Lower bounds from spin-reflection positivity for an eight-site piece of the triangular lattice in the Hubbard model

The sites, with one orbital each, lie on a triangular grid:

       1   2
 3   4       5   6
       7   8

The eight nearest-neighbour bonds are 1–2, 3–4, 5–6, 7–8, 1–4, 2–5, 4–7 and 5–8. The Hamiltonian is H = −t Σ hᵢⱼ + U Σ nᵢ↑nᵢ↓, where hᵢⱼ = Σσ (c†ᵢσ cⱼσ + h.c.) hops along a bond. Here t = 1 and U = 2, so energies are in units of t.

E(M) is the lowest energy of this finite lattice model with eight electrons and Sᶻ = M, that is, with total spin at least M. We certify these energies and the spin gap.

Bounds are rounded outwards (lower ones down, upper ones up), unless marked ≈. Differences and percentages come from the printed numbers.

Sites 1, 3, 5 and 7 form one sublattice, against four in the other, and we start from half the difference, M = 0. Exchange particles and holes for the down spins, with a sign on one sublattice. A state becomes a 70×70 matrix W, indexed by the occupations a of four up electrons and b of four down holes. H acts as L(W) = TW + WT + D∘W, where T is the spinless hopping, ∘ multiplies entries, and D(a, b) = 8 − 2a·b. The cross term is minus a Gram matrix.

Replacing a Hermitian W by |W| can't raise that term and changes no other, so some lowest state has W₀ ⪰ 0 (Lieb). If W ≻ 0 and L(W) ⪰ eW, then E(0) tr(W₀W) = tr(W₀L(W)) ≥ e tr(W₀W). This matrix form of Barta's bound needs only 70×70 factorizations for 4,900 amplitudes. The one-electron levels are ±2.170, ±1.481, ±1 and ±0.311. W = 1 has L(W) = 2T, so the lowest four give e ≈ 2×(−4.962) = −9.924. The best determinant found gives −6.09838 and a converged Lanczos vector −6.63149. Errors below are measured from the latter, as shares of the correlation energy between the two, 0.53311.

The matrix exp(−βT) is a projected spin-density-wave state, and multiplying its entries by exp(−gD), a Gutzwiller factor, keeps it positive. With tr W² = 1 and δ = 10⁻⁷ added to the diagonal, the largest e and the Rayleigh quotient bracket E(0) (a dash is below −100):

β | g = 0 | g = 0.05 | g = 0.1 | g = 0.2 | g = 0.3
0.3 | [−8.0, −4.2] | [−8.1, −3.9] | [−8.2, −3.6] | [−8.5, −3.1] | [−8.7, −2.6]
0.5 | [−7.28, −5.5] | [−7.41, −5.3] | [−7.55, −5.0] | [−7.9, −4.5] | [−8.1, −3.9]
0.7 | [−15.6, −6.05] | [−7.15, −5.98] | [−7.16, −5.86] | [−7.44, −5.4] | [−7.8, −4.9]
1.5 | [–, −6.25] | [−33, −6.42] | [−13.6, −6.53] | [−6.92, −6.51] | [−7.14, −6.24]
3 | [–, −6.05] | [−51, −6.30] | [−23, −6.46] | [−16.6, −6.577] | [−13.5, −6.42]
10 | [–, −5.92] | [–, −6.18] | [–, −6.36] | [–, −6.50] | [–, −6.37]

The best lower bound here, at β = 1.5 and g = 0.2, errs by 54%, and the best upper bound, at β = 3 and g = 0.2, by 10%. The latter state's own lower bound is worse than that of W = 1. Lanczos vectors grown from W = 1 needn't be positive, so δ is tuned for their lower bounds.

steps | least eigenvalue of W | δ | E(0) ≥ | error | E(0) ≤ | error
4 | −0.04 | 0.1 | −7.45 | 154% | −5.835 | 149%
8 | −0.004 | 0.1 | −7.02 | 73% | −6.606 | 4.8%
12 | −10⁻⁴ | 0.01 | −6.93 | 56% | −6.63071 | 0.15%
16 | 4×10⁻⁴ | 0.001 | −6.679 | 8.9% | −6.63148 | 0.0019%

After 47 Lanczos steps, W's eigenvalues begin 0.893, 0.337, 0.158, 0.146 and 0.133. With δ = 10⁻⁷ it proves −6.63151 ≤ E(0) ≤ −6.63149, in 0.02 s. Other sectors go the same way.

M | size of W | free electrons | E(M) ≥ | E(M) ≤ | E(M) − E(M − 1)
0 | 70 | −9.924 | −6.6316 | −6.6314 | –
1 | 56 | −9.302 | −6.2981 | −6.2980 | [0.3333, 0.3336]
2 | 28 | −7.302 | −4.9674 | −4.9673 | [1.3306, 1.3308]
3 | 8 | −4.340 | −2.8447 | −2.8446 | [2.1226, 2.1228]
4 | 1 | 0.000 | 0.0000 | 0.0000 | [2.8446, 2.8447]

So the ground state is a singlet, and the lowest state of higher spin is 0.3333 to 0.3336 above it, against 0.622 for free electrons.